Particular solutions in a convex pentagon

The vertices are A(0, 0), B(4, 1), C(8, 4), D(7, 7) and E(5, 6), anticlockwise. Enclose the lowest eigenvalues of the continuum −∇² with hard walls.

Bounds are rounded outwards (lower ones down, upper ones up), and the relative error ε is rounded up.

In polar coordinates about a corner, with θ = 0 on the next side and continuous across the polygon, write [ν] = J_ν(1.15r) sin νθ. If ν is a multiple of 180°/angle, this vanishes on both adjacent sides. The sum u of the terms below solves −∇²u = 1.15²u exactly, and is fitted to be small on the walls. Every fit starts from an accurate finite-element estimate of the level.

corner | angle | terms | r, θ at (5.5, 4) | value there
A | 36.16° | −0.73[4.978] | 6.801, 22.0° | −0.151
B | 157.17° | 0.52[1.145] + 0.12[2.291] − 0.47[3.436] − 0.7[4.581] − 0.46[5.726] | 3.354, 26.6° | −0.216
C | 108.43° | 1.82[1.660] − 0.8[3.320] + 0.45[4.980] | 2.500, 71.6° | 0.952
D | 81.87° | −0.76[2.199] − 0.67[4.397] | 3.354, 36.9° | −0.363
E | 156.37° | 1.43[1.151] + 0.36[2.302] + 0.28[3.453] + 0.17[4.604] | 2.062, 53.8° | 0.779

side | u at its midpoint, corner by corner | proved bound on its size along the side
AB | −0.0298 + 0.0462 − 0.0285 = −0.0121 | 0.015
BC | −0.1406 + 0.1531 − 0.0232 = −0.0107 | 0.014
CD | 0.1758 − 0.4728 + 0.2960 = −0.0010 | 0.0045
DE | 0.0457 − 0.1857 + 0.1384 = −0.0016 | 0.0095
EA | 0.2331 − 0.1990 − 0.0401 = −0.0060 | 0.0089

On the disc of radius 1.5 about (5.5, 4), the angular mean of u is 1.001 J₀(1.15r), whose square integrates to 1.001²π×1.5²(J₀² + J₁²), with J₀ = 0.384 and J₁ = 0.579 at the rim. So ‖u‖ ≥ 1.84. Then ε = (wall maximum)√area/‖u‖ ≤ 0.015√21.5/1.84 ≤ 0.038, and Moler–Payne puts a level between 1.15²/(1 ± ε), in [1.27, 1.38]. It is λ₁, since finite elements prove λ₂ ≥ 2.05. Longer sums, with the wavenumber refitted, give:

terms | relative error ε | lower | upper | time
16 | 0.023 | 1.282 | 1.344 | 0.1 s
24 | 0.0063 | 1.305 | 1.322 | 0.2 s
32 | 0.00066 | 1.3128 | 1.3146 | 0.2 s
40 | 3.8×10⁻⁵ | 1.313636 | 1.313737 | 0.4 s
48 | 2.0×10⁻⁶ | 1.3136839 | 1.3136892 | 0.3 s

With one corner left out and all 32 terms placed at the others, ε is 0.036 without E (ν = 1.151), 0.019 without B (ν = 1.145), 0.013 without C (ν = 1.660), 0.0014 without A (ν = 4.978) and 0.00093 without D (ν = 2.199).

Higher levels are enclosed in the same way, and numbered by finite-element bounds on their neighbours.

level | the one before ≤ | the next ≥ | ε, 48 terms | enclosure
2 | 1.32 | 3.04 | 6.7×10⁻⁶ | 2.067968 to 2.067997
3 | 2.07 | 4.22 | 3.8×10⁻⁵ | 3.08457 to 3.08482
4 | 3.09 | 4.31 | 1.4×10⁻⁵ | 4.28726 to 4.28739